Sums of squares for a spin-½ chain with XIX, XZ, ZX and Z terms

Each site n ∈ ℤ has a spin ½, with Pauli matrices Xₙ, Yₙ, Zₙ, and

H = Σₙ [XₙXₙ₊₂ + 0.5 (XₙZₙ₊₁ + ZₙXₙ₊₁) + Zₙ].

Bound the ground-state energy per site, e, by writing H as a constant plus squares.

Bounds are rounded outwards (lower ones down, upper ones up), but values after ≈ are rounded to the nearest. Gaps come from the printed numbers, unless stated otherwise.

Term by term, e ≥ −3. Anticommuting terms do better, with a term shared among its translates where that helps: (X₁X₃ + Z₁)² = 2, (0.25X₁Z₂ + 0.25X₂Z₃)² = 0.125 and (0.25Z₁X₂ + 0.25Z₂X₃)² = 0.125, so e ≥ −√2 − √0.125 − √0.125 ≥ −2.122.

A square A†A has a nonnegative mean, and a Pauli string's lies in [−1, 1]. Write ≃ for equality once summed over translates.
A = 6 + 5Z₃ + 3Z₂X₃ + 6X₁X₃ + Y₁Y₃ + Z₁Z₃ has A†A = 108 + 10Z₁ + 60Z₃ + 36X₁Z₂ + 36Z₂X₃ + 70X₁X₃ ≃ 108 + 70Z₁ + 36X₁Z₂ + 36Z₁X₂ + 70X₁X₃.
The summand of H is then ≃ (1/72) A†A − 3/2 + (1/36) Z₁ + (1/36) X₁X₃, so e ≥ −3/2 − 1/36 − 1/36 = −14/9 ≈ −1.5556.

A better choice:
B = 11 + 4Z₃ + 6X₁Z₂ + 7Z₂X₃ + 10X₁X₃ + 5Y₁Y₃ − 4Z₁Z₃ has B†B = 363 − 32Z₁ + 88Z₃ + 272X₁Z₂ + 274Z₂X₃ + 344X₁X₃ + 190Y₁Y₃ − 188Z₁Z₃ + 48X₁Z₂Z₃ ≃ 363 + 56Z₁ + 272X₁Z₂ + 274Z₁X₂ + 344X₁X₃ + 190Y₁Y₃ − 188Z₁Z₃ + 48X₁Z₂Z₃.
C = 7 + 7Z₃ − 2iY₁Z₂ + 2X₃Z₄ − 3iY₁X₃ − 7Y₁Y₃ + 4Z₁Z₃ + 4X₃X₅ has C†C = 196 + 56Z₁ + 140Z₃ + 12Z₂X₃ + 28X₃Z₄ + 16Z₄X₅ + 56X₁X₃ − 56Y₁Y₃ + 56Z₁Z₃ + 56X₃X₅ − 16X₁Z₂Z₃ ≃ 196 + 196Z₁ + 28X₁Z₂ + 28Z₁X₂ + 112X₁X₃ − 56Y₁Y₃ + 56Z₁Z₃ − 16X₁Z₂Z₃.
The summand of H is then ≃ 0.00136 B†B + 0.00462 C†C − 1.3992 + 0.01832 Z₁ + 0.00072 X₁Z₂ − 0.002 Z₁X₂ + 0.01472 X₁X₃ + 0.00032 Y₁Y₃ − 0.00304 Z₁Z₃ + 0.00864 X₁Z₂Z₃, so e ≥ −1.44696, after subtracting the sizes of the leftover strings.

A better choice:
D = 7 + 7Z₃ − 2iY₁Z₂ + 2X₃Z₄ − 3iY₁X₃ − 7Y₁Y₃ + 4Z₁Z₃ + 4X₃X₅ has D†D = 196 + 56Z₁ + 140Z₃ + 12Z₂X₃ + 28X₃Z₄ + 16Z₄X₅ + 56X₁X₃ − 56Y₁Y₃ + 56Z₁Z₃ + 56X₃X₅ − 16X₁Z₂Z₃ ≃ 196 + 196Z₁ + 28X₁Z₂ + 28Z₁X₂ + 112X₁X₃ − 56Y₁Y₃ + 56Z₁Z₃ − 16X₁Z₂Z₃.
E = 12 + 2Z₃ + 7X₁Z₂ + 7Z₂X₃ + 12X₁X₃ − 3iX₁Y₃ + 5Y₁Y₃ − 5Z₁Z₃ has E†E = 449 − 50Z₁ + 120Z₃ + 336X₁Z₂ + 336Z₂X₃ + 424X₁X₃ + 240Y₁Y₃ − 240Z₁Z₃ + 70X₁Z₂Z₃ ≃ 449 + 70Z₁ + 336X₁Z₂ + 336Z₁X₂ + 424X₁X₃ + 240Y₁Y₃ − 240Z₁Z₃ + 70X₁Z₂Z₃.
The summand of H is then ≃ 0.0047 D†D + 0.0011 E†E − 1.4151 + 0.0018 Z₁ − 0.0012 X₁Z₂ − 0.0012 Z₁X₂ + 0.0072 X₁X₃ − 0.0008 Y₁Y₃ + 0.0008 Z₁Z₃ − 0.0018 X₁Z₂Z₃, so e ≥ −1.4299, after subtracting the sizes of the leftover strings.

Matrix-product states of bond dimension χ give e ≤ −1.304 (χ = 2), −1.338 (χ = 4) and −1.339 (χ = 8 to 32). From its unrounded means, the best has ⟨D†D⟩ = 10.5 and ⟨E†E⟩ = 27. With their weights these contribute 0.049 + 0.030 = 0.079 to its excess of about 0.091 over −1.4299, and the leftover strings the rest. The best product state found has −1.2653, which puts the correlation energy at about 0.0737. Gaps to −1.339 below are fractions of that.

A semidefinite program finds the best squares built from all strings, of limited length, in a window of sites, with leftover terms of H bounded by their size:

most factors | most sites spanned | window | strings | e ≥ | gap | time
1 | 1 | 4 | 13 | −1.531 | 261% | 0.02 s
1 | 1 | 12 | 37 | −1.441 | 138% | 0.04 s
2 | 2 | 4 | 40 | −1.490 | 205% | 0.03 s
2 | 2 | 10 | 112 | −1.401 | 84% | 0.4 s
2 | 3 | 6 | 100 | −1.384 | 61% | 0.3 s
3 | 3 | 4 | 112 | −1.464 | 170% | 0.2 s
3 | 3 | 6 | 208 | −1.380 | 56% | 3 s
2 | 3 | 10 | 184 | −1.355 | 22% | 3 s

So −1.355 ≤ e ≤ −1.339. The lower bound comes from the row (2, 3, 10), by a separate certificate that is not printed. The row (2, 3, 6) falls from −1.384 to −1.386 when the squares may not use Xₙ anywhere, −1.386 without Yₙ, −1.386 without XₙXₙ₊₂, −1.385 without YₙXₙ₊₂ and −1.385 without XₙYₙ₊₂. Dropping XₙXₙ₊₁, the identity or Zₙ alone widens its unrounded gap by under 2%. Other strings, which it uses no more than these, were not tested.

uncertified mean | best row's optimum | trial state
XₙXₙ₊₂ | −0.465 | −0.385
XₙZₙ₊₁ | −0.143 | −0.165
ZₙXₙ₊₁ | −0.143 | −0.165
Zₙ | −0.747 | −0.790
YₙYₙ₊₂ | 0.268 | 0.278
ZₙZₙ₊₂ | 0.678 | 0.730
XₙZₙ₊₁Zₙ₊₂ | 0.215 | 0.230